Delsarte–Yudin bounds for 107 particles on the sphere S³ with the Gaussian core exp(−10r²)

N = 107 classical particles lie on the unit sphere in ℝ⁴, and r is the chord between two. The energy E sums exp(−10r²) over all 5671 pairs, and E₀ is its minimum.

Bounds are rounded outwards (lower ones down, upper ones up). Gaps come from the printed bounds.

With t = x·y = 1 − r²/2, a pair has f(t) = exp(20t − 20). The zonal polynomials of S³ are P₁ = t, P₂ = (4t² − 1)/3, P₃ = 2t³ − t, P₄ = (16t⁴ − 12t² + 1)/5, P₅ = (16t⁵ − 16t³ + 3t)/3, P₆ = (64t⁶ − 80t⁴ + 24t² − 1)/7, … By the addition theorem, each structure factor S_k = 1 + (2/107) Σ_pairs P_k(t) is a sum of squares. For h = Σ c_k P_k,
E = 5724.5 c₀ − 53.5 h(1) + Σ_pairs (f − h) + 53.5 Σ_(k≥1) c_k S_k,
so E₀ ≥ 5724.5 c₀ − 53.5 h(1) if h ≤ f and c₁, c₂, … ≥ 0.

Where should h touch f? The uniform moments are ⟨t^j⟩ = 0, 1/4, 0, 1/8, 0, 5/64, 0, 7/128, 0, … If S₁ to S_m vanished, a particle's 106 partners would have Σ t^j = 107⟨t^j⟩ − 1 = −1, 103/4, −1, 99/8, −1, 471/64, −1, 621/128, −1, … up to j = m. Rule m, the Gauss or Radau quadrature for these sums, puts w partners at each root t of a polynomial. As f's derivatives are nonnegative, its Hermite interpolant there is an h ≤ f. Each has c_k ≥ 0, and proves E₀ ≥ 53.5 Σ w f. The last column is the rule's own 1 + Σ w P_(m+1)(t), which no real configuration can make negative. The table skips some m, and its entries are calculated from the unrounded t and w.
m | polynomial | t (w) | f(t) | lower bound | S_(m+1)
1 | 106t + 1 | −0.009 (106) | 1.707×10⁻⁹ | 9×10⁻⁶ | −34
2 | (t + 1)(140t − 33) | −1 (21.03), 0.236 (84.97) | 4.2×10⁻¹⁸, 2.299×10⁻⁷ | 0.001 | −38
3 | 136t² + 4t − 33 | −0.508 (52.43), 0.478 (53.57) | 8.051×10⁻¹⁴, 2.930×10⁻⁵ | 0.08 | −20
4 | (t + 1)(198t² − 58t − 33) | −1 (7.44), −0.287 (58.5), 0.580 (40.06) | 4.2×10⁻¹⁸, 6.592×10⁻¹², 0.0002257 | 0.4 | −21
5 | 186t³ + 12t² − 89t − 2 | −0.714 (25.89), −0.022 (52.33), 0.672 (27.78) | 1.3×10⁻¹⁵, 1.316×10⁻⁹, 0.001407 | 2.09 | −13
7 | 1232t⁴ + 160t³ − 864t² − 60t + 67 | −0.816 (14.01), −0.334 (37.02), 0.264 (38.14), 0.757 (16.84) | 1.7×10⁻¹⁶, 2.585×10⁻¹², 4.021×10⁻⁷, 0.007685 | 6.92 | −8.0
8 | (t + 1)(5360t⁴ − 1184t³ − 3216t² + 444t + 201) | −1 (1.8), −0.698 (20.39), −0.201 (36.66), 0.344 (32.8), 0.776 (14.34) | 4.2×10⁻¹⁸, 1.8×10⁻¹⁵, 3.690×10⁻¹¹, 2.006×10⁻⁶, 0.01138 | 8.73 | −7.1
9 | 832t⁵ + 240t⁴ − 736t³ − 144t² + 120t + 9 | −0.877 (7.91), −0.538 (24.15), −0.071 (33.52), 0.408 (27.76), 0.789 (12.65) | 5.0×10⁻¹⁷, 4.364×10⁻¹⁴, 4.965×10⁻¹⁰, 7.256×10⁻⁶, 0.01473 | 9.978 | −3.0
10 | (t + 1)(7104t⁵ + 400t⁴ − 5920t³ − 240t² + 888t + 15) | −1 (0.9), −0.805 (11.23), −0.457 (24.66), −0.017 (31.25), 0.430 (25.78), 0.793 (12.18) | 4.2×10⁻¹⁸, 2.1×10⁻¹⁶, 2.209×10⁻¹³, 1.472×10⁻⁹, 1.118×10⁻⁵, 0.01577 | 10.289 | 1.4
At m = 11, the rule has a root outside (−1, 1). Rule 10 has S₁₂ = 11, S₁₃ = −1.6, S₁₄ = −3.8, S₁₅ = 0.68, S₁₆ = 1.6.

For an explicit h of degree 5, round the nodes to −0.7, −0.7, 0, 0, 0.7, 0.7 (doubled where h is tangent). Calculated unrounded and shown to 6 decimals (or to one digit where that would give 0), f's divided differences are
order 0: 2×10⁻¹⁵, 2×10⁻¹⁵, 2×10⁻⁹, 2×10⁻⁹, 0.002479, 0.002479
order 1: 3×10⁻¹⁴, 3×10⁻⁹, 4×10⁻⁸, 0.003541, 0.049575
order 2: 4×10⁻⁹, 5×10⁻⁸, 0.005059, 0.065763
order 3: 7×10⁻⁸, 0.003613, 0.08672
order 4: 0.002581, 0.059362
order 5: 0.040558
h = 2×10⁻¹⁵ + (3×10⁻¹⁴)(t + 0.7) + (4×10⁻⁹)(t + 0.7)² + (7×10⁻⁸)(t + 0.7)²t + 0.002581(t + 0.7)²t² + 0.040558(t + 0.7)²t²(t − 0.7)
= 2×10⁻⁹ + (4×10⁻⁸)t − 0.012647t² − 0.01626t³ + 0.030972t⁴ + 0.040558t⁵
= 0.00071 + 0.004544 P₁ + 0.007936 P₂ + 0.012149 P₃ + 0.009679 P₄ + 0.007605 P₅.
Here f − h = (t + 0.7)²t²(t − 0.7)² f⁽⁶⁾(ξ)/720 ≥ 0, h(1) = 0.042623 and E₀ ≥ 1.7.

Rule 10 violates S₁₃ ≥ 0. Linear programs go further, with h ≤ f proved in interval arithmetic.
degree | k > 10 held at S_k ≈ 0 | nearest shells t (w) with w ≥ 0.01, uncertified | lower bound | next S_k ≤ −0.002 (k ≤ 30) | seconds
13 | 13 | −0.013 (31.02), 0.431 (25.67), 0.793 (12.16) | 10.299 | S₁₄ = −5.2 | 0.08
14 | 13, 14 | 0.026 (26.79), 0.438 (24.73), 0.793 (12.05) | 10.361 | S₁₅ = −3.9 | 0.07
15 | 13, 14, 15 | 0.096 (19), 0.448 (23.36), 0.794 (11.93) | 10.418 | S₁₆ = −4.0 | 0.05
16 | 13, 14, 15, 16 | 0.194 (13.52), 0.461 (21.01), 0.795 (11.8) | 10.474 | S₁₇ = −2.8 | 0.08
30 | 13, 14, 15, 16, 17, 18, 21, 22, 25, 26, 27, 28 | 0.283 (12.84), 0.479 (17.45), 0.796 (11.68) | 10.515 | – | 0.1

The best of 1000 numerical descents has, numerically, 65 kinds of site, with t from −1 to 0.841. Its verified energy gives 10.515 ≤ E₀ ≤ 10.924. Relative to the upper bound, the gap is 100% at degree 1, 100% at 2, 99% at 3, 96% at 4, 81% at 5, 37% at 7, 20% at 8, 8.7% at 9, 5.8% at 10, 5.7% at 13, 5.2% at 14, 4.6% at 15, 4.1% at 16 and 3.7% at 30.

Of the remaining gap of 0.409, Σ (f − h) supplies 39.0% (all shares are uncertified, and from unrounded values). Here the trial's pairs are assigned to the relaxed optimum's nearest shell in t, for the first 7 of 12:
r | partners, relaxed | partners, trial | share of gap
0.639 | 11.7 | 11.68 | 34.1%
1.021 | 17.5 | 18.3 | 4.6%
1.197 | 12.8 | 12.3 | 0.3%
1.432 | 21.2 | 18.82 | under 0.1%
1.512 | 6.14 | 8.56 | under 0.1%
1.638 | 10.3 | 10.21 | under 0.1%
1.750 | 13.4 | 12.32 | under 0.1%
The S_k supply 61.0%, with 23.1% from those that the next table leaves out. Forbidding P_k at degree 30 adds the last column to the relative gap. A 0 means zero within the solvers' tolerance.
k | c_k | relaxed S_k | trial S_k | share of gap | loss
1 | 0.0184 | 0 | 0.00047 | 0.1% | 96%
2 | 0.0352 | 0 | 0.0037 | 1.7% | 96%
8 | 0.0204 | 0 | 0.038 | 10.2% | 30%
9 | 0.00938 | 0 | 0.12 | 14.5% | 13%
10 | 0.00265 | 0 | 0.22 | 7.8% | 0.88%
11 | 0 | 4.0 | 3.6 | 0% | 0
12 | 0 | 5.0 | 4.5 | 0% | 0
13 | 0.000964 | 0 | 0.29 | 3.6% | 0.75%

No slack term can exceed the gap, so a ground state has every r ≥ 0.19 (by interval bounds on the last f − h; the trial's least is 0.565) and S₁ ≤ 0.409/(53.5c₁) ≤ 0.42, or |Σx| ≤ 6.8.